Weighted clusters for the spin-1/2 XY model in a field on the anisotropic kagome lattice, J = (1, 0.2), Δ = 0, h = 0.2

Spins 1/2 sit on the infinite anisotropic kagome lattice. Its 2D cell has three sites (A, B1, B2), and B1(0,1) is B1 shifted by (0,1) cells. Each cell's six bonds form two symmetry classes:
class 1, J₁ = 1: A–B1, A–B1(0,1), A–B2, A–B2(−1,1) (making a connected net)
class 2, J₂ = 0.2: B1–B2, B1–B2(−1,0) (making chains)
H = Σ J (SˣᵢSˣⱼ + SʸᵢSʸⱼ + Δ SᶻᵢSᶻⱼ) − h Σ Sᶻᵢ counts each bond once, with Δ = 0, h = 0.2 and ħ = 1. Bound the ground-state energy per site, e.

Bounds are rounded outwards (lower ones down, upper ones up), and the levels in the term-by-term sum down. Unless stated otherwise, gaps and percentages come from the printed numbers.

Let t₁, t₂ be the means of ⟨SˣSˣ + SʸSʸ⟩ over each class, z₁, z₂ those of ⟨SᶻSᶻ⟩ over each class and m(A), m(B) those of ⟨Sᶻ⟩ over each letter's sites. Then e = (4/3)t₁ + (2/15)t₂ − (1/15)m(A) − (2/15)m(B). Let each bond take the field 0.05 |J| from an A site and (1/12)|J| from a B site. One bond splits by its total Sᶻ, with levels ±√(0.5² + (1/60)²), −1/15, 1/15 in class 1; −0.1, 0.1, −1/60, 1/60 in class 2. Term by term, e ≥ −(4/3) × 0.5003 − (2/3) × 0.1 > −0.7338.

Any state bounds e from above. These repeat a unit along the given cell vectors, perhaps with commuting or disjoint gates on top, so that interval arithmetic can evaluate them on the infinite lattice.
optimized unit | repeated by | e ≤
three unentangled spins | (1,0) (0,1) | −0.3098
three spins with 6 commuting gates exp(−iθSᶻSᶻ), one a bond, in local axes | (1,0) (0,1) | −0.3507
one 12-site cluster | (2,0) (0,2) | −0.3439
one 12-site cluster joined by three 4-site gates | (2,−2) (1,1) | −0.3555

For Anderson's cluster bound, spread one cell's total couplings, 4 for t₁, 0.4 for t₂, 0 for z₁, 0 for z₂, −0.2 for m(A) and −0.4 for m(B), over the matching terms in a cluster, to make an operator W. Averaged over its symmetry copies, ⟨W⟩ = 3e in the ground state, so e ≥ λ/3 for its lowest eigenvalue λ. The weights can be tuned, and other terms added with weights that cancel over equivalent places, since neither changes that average. These are six of 50 clusters tried with tuned weights, each the best trade-off of bound and simplicity in its size range, except V, picked as a weaker contrast:
I, A with its four neighbours: A, B1, B2, B1(0,1), B2(−1,1)
II, a triangle with four of its six neighbours: A, B1, B2, B1(0,1), B2(−1,1), B1(1,0), B2(−1,0)
III, B1 with its four neighbours and four further sites: B1, A, A(0,−1), B2, B2(−1,0), B2(0,−1), B2(−1,1), B1(0,1), B1(0,−1)
IV, B1 with its four neighbours and six further sites: B1, A, A(0,−1), B2, B2(−1,0), B2(0,−1), B2(−1,1), B1(0,1), B1(0,−1), A(−1,0), A(1,−1)
V, a hexagon with its six neighbours: A, B2, B1(1,0), A(1,0), B2(0,1), B1(0,1), A(0,1), A(1,−1), B1, B2(1,0), B1(1,1), B2(−1,1)
VI, a triangle with its six neighbours and five further sites: A, B1, B2, A(0,−1), A(1,−1), B2(0,−1), B1(1,−1), A(1,−2), B1(1,0), B2(−1,0), B1(0,1), B2(−1,1), B1(0,−1), B2(1,−1)

The table has certified lower bounds on e, with the number of free weights in brackets. The gap is from a row's best bound to the best trial state's energy, relative to that energy's magnitude, 0.3555.
cluster | sites | bonds by class | equal weights | tuned weights | added pair terms | added three-site terms | gap | seconds
I | 5 | 4+2 | −0.3876 | none free | none free | none free | 9.0% | <0.1
II | 7 | 4+4 | −0.4257 | −0.3757 (8) | none free | −0.3757 (18) | 5.7% | 0.6
III | 9 | 8+4 | −0.3770 | −0.3694 (11) | −0.3681 (15) | −0.3678 (42) | 3.5% | 3
IV | 11 | 10+4 | −0.4012 | −0.3679 (14) | −0.3662 (30) | −0.3658 (128) | 2.9% | 33
V | 12 | 12+6 | −0.3858 | −0.3695 (8) | −0.3688 (12) | −0.3687 (38) | 3.7% | 6
VI | 14 | 14+7 | −0.3773 | −0.3653 (26) | −0.3642 (64) | not run | 2.4% | 50
On VI, tuned weights close 55% of the gap from −0.3773 and added pair terms 5.0%. The 11 sites of IV beat the 12 of V by 0.0029.

Number the sites of III from 1 to 9. Each row's terms share its weight evenly.
for | terms | equal weight | mean in a ground state of that W | tuned weight
t₁ | 1–2, 1–3 | 1 | −0.265 | 1.71
t₁ | 2–4, 3–5 | 1 | −0.293 | 0.05
t₁ | 2–7, 3–6 | 1 | −0.286 | 1.12
t₁ | 2–8, 3–9 | 1 | −0.286 | 1.12
t₂ | 1–4, 1–5 | 0.2 | 0.215 | −0.22
t₂ | 6–9, 7–8 | 0.2 | 0.215 | 0.62
z₁ | 1–2, 1–3 | 0 | −0.050 | −0.35
z₁ | 2–4, 3–5 | 0 | −0.067 | 1.03
z₁ | 2–7, 3–6 | 0 | −0.062 | −0.34
z₁ | 2–8, 3–9 | 0 | −0.062 | −0.34
z₂ | 1–4, 1–5 | 0 | 0.014 | −0.17
z₂ | 6–9, 7–8 | 0 | 0.035 | 0.17
m(A) | 2, 3 | −0.2 | 0.011 | −0.2
m(B) | 1 | −2/35 | 0.106 | −0.25
m(B) | 4, 5 | −4/35 | 0.231 | −0.05
m(B) | 6, 7 | −4/35 | 0.228 | −0.05
m(B) | 8, 9 | −4/35 | 0.228 | −0.05
Equal weights let t₁ be −0.293 on 2–4 but −0.265 on the equivalent 1–2. Tuning gives these two terms the weights 0.025 and 0.86, and both means become −0.283 in a mixture of the tuned W's lowest states. For total Sᶻ = −1/2, 1/2, 3/2, 5/2, 7/2, W's lowest levels are −1.0858, −1.1078, −1.1080, −1.0729, −0.7944, and no other sector goes below the least of them. With these rounded weights, interval Cholesky factorization proves W ≥ −1.1081, so e ≥ −0.3694.

That optimum still tells apart operators that the lattice makes equivalent. Added terms equalize the sets (a), (b) and (c) in turn, each the best of up to four tried, using three of the four further free weights.
set | added terms | mean just before its turn | weight
(a) | SˣSˣ + SʸSʸ on 1–6, 1–7 | 0.233 | −0.285
(a) | SˣSˣ + SʸSʸ on 4–8, 5–9 | 0.243 | 0.285
(b) | SˣSˣ + SʸSʸ on 1–8, 1–9 | 0.234 | −0.209
(b) | SˣSˣ + SʸSʸ on 4–7, 5–6 | 0.246 | 0.209
(c) | Sᶻ₁Sᶻ₆, Sᶻ₁Sᶻ₇ | −0.002 | −0.105
(c) | Sᶻ₄Sᶻ₈, Sᶻ₅Sᶻ₉ | 0.007 | 0.105
The 17 earlier weights are now 1.46, 0.917, 0.82, 0.803, −0.027, 0.427, 0.089, −0.124, −0.005, 0.04, −0.153, 0.153, −0.2, −0.269, −0.023, −0.05, −0.058. With this rounding, W ≥ −1.1057, so e ≥ −0.3686, a gain of 0.0008. With unrounded weights, the three steps bring 27%, 50% and 23% of the gain. The table's −0.3681 comes from a separate certificate, with all 15 free weights tuned to seven decimals.

The best lower bound is the table's entry for VI with added pair terms, whose certificate isn't printed. So −0.3642 ≤ e ≤ −0.3555, which is 0.0457 to 0.0544 below the unentangled state's −0.3098. Diagonalizing 12 sites with periods (2,−2) (1,1) gives an uncertified −0.3670, which the lower bound rules out for the infinite lattice.
uncertified mean | optimum of cluster VI | best trial state | difference × coefficient in e
t₁ | −0.2803 | −0.2734 | 0.0092
t₂ | 0.2144 | 0.2067 | −0.0010
z₁ | −0.0575 | −0.0558 | 0.0000
z₂ | 0.0147 | 0.0206 | 0.0000
m(A) | 0.0133 | 0.0133 | 0.0000
m(B) | 0.1358 | 0.1324 | 0.0005
The last column adds up to 0.0087, which is cluster VI's gap.

Retuning cluster IV, without added terms, at other values of h gives these bounds, beside some of its uncertified means:
h | e ≥ | m(A) | m(B)
0 | −0.3578 | 0.00 | 0.00
0.4 | −0.3955 | 0.03 | 0.24
0.6 | −0.4337 | 0.08 | 0.29
1 | −0.5396 | 0.22 | 0.37
Used as a trial state at another h, the original ground state has energy e + (−(1/3)m(A) − (2/3)m(B))(h − 0.2), which can't be below that row's bound. Since e ≤ −0.3555, h = 0.6 gives (1/3)m(A) + (2/3)m(B) ≤ (−0.4337 + 0.3555)/(−0.4) ≤ 0.196 and h = 0 gives (1/3)m(A) + (2/3)m(B) ≥ (−0.3578 + 0.3555)/0.2 ≥ −0.012.